Quantum Max Cut on a graph with 7 vertices and 7 edges

On 7 qubits, hᵢⱼ = (1 − SWAPᵢⱼ)/2 projects on a singlet. Bound the top eigenvalue λ of Σ hᵢⱼ over the 7 edges 1–2, 2–3, 2–4, 3–4, 3–6, 4–5, 6–7.

Bounds are rounded outwards (lower ones down, upper ones up). Percentages come from the printed bounds, and the share of λ that the matching achieves is rounded down.

Any state's score bounds λ from below. A maximum cut, {1,3,5,7} | {2,4,6}, misses 2–4, and scores 6/2 as a product state. Singlets on the matching 2–3, 4–5, 6–7 leave 1/4 on the other edges, and score 3 + 4/4 = 4.

From above, a star of d edges has Σh ≤ (d+1)/2, so the positive parts of 2⟨h⟩ − 1 form a fractional matching. Its dual, yᵢ + yⱼ ≥ 1 with y = 1 on {2,4,6} (0 elsewhere), gives λ ≤ (7 + 3)/2 = 5.

Squares of Hermitian operators are nonnegative, and expand by h² = h and {hᵢⱼ, hᵢₖ} = (hᵢⱼ + hᵢₖ − hⱼₖ)/2. Images are under (1 5)(2 4).
  (7 − 5h₁₂ − 4h₂₃ − 2h₂₄)² = 49 − 30h₁₂ − 26h₂₃ − 15h₂₄ − 10h₁₃ − 5h₁₄ − 4h₃₄, weight 1, 2 images
  (3 − 2(h₃₆ + h₆₇))² = 9 − 6(h₃₆ + h₆₇) − 2h₃₇, weight 5
The weighted sum is ≥ 0, with constant 2×49 + 5×9 = 143. Dropping non-edges, each coefficient of −h should reach 30:
  1–2, 4–5: 30
  2–3, 3–4: 26 + 4 = 30
  2–4: 2×15 = 30
  3–6: 5×6 = 30
  6–7: 5×6 = 30
So λ ≤ 143/30 < 4.7667.

Diagonalization certifies 4.55221 ≤ λ ≤ 4.55222. Measured from the lower end, the stars are 9.8% off and these squares 4.7%. At level k of a hierarchy, a semidefinite program finds the best sum of squares of degree-k polynomials in Paulis or swaps:
  Pauli level 1 (13 moments): λ ≤ 5.8751, 29% off
  swap level 1 (70 moments): λ ≤ 4.5860, 0.74% off
  Pauli level 2 (70 moments): λ ≤ 4.5557, 0.077% off
  swap level 2 (127 moments, 0.6 s): λ ≤ 4.55222, <0.001% off

Uncertified ⟨h⟩ at swap level 1 (in brackets, the top eigenstate), for one edge of each symmetry class: 0.89 (0.91) on 1–2, 0.49 (0.46) on 2–3, 0.37 (0.35) on 2–4, 0.67 (0.64) on 3–6, 0.80 (0.82) on 6–7.

Total spin 7/2 scores 0. For each lower total spin S, the top eigenvalue, and its bound from swap level 1 with ⟨hS²⟩ = S(S+1)⟨h⟩ imposed:
  S = 5/2, irrep [6,1], dimension 7 − 1 = 6: x/2 ≈ 2.207, where x² − 6x + 7 = 0; bound 2.209
  S = 3/2, irrep [5,2], dimension 21 − 7 = 14: 3.683; bound 3.769
  S = 1/2, irrep [4,3], dimension 35 − 21 = 14: 4.552; bound 4.584
Only S = 1/2 has a bound reaching λ.

By the printed squares alone, the matching achieves 4/4.7667 ≥ 83.9% of λ.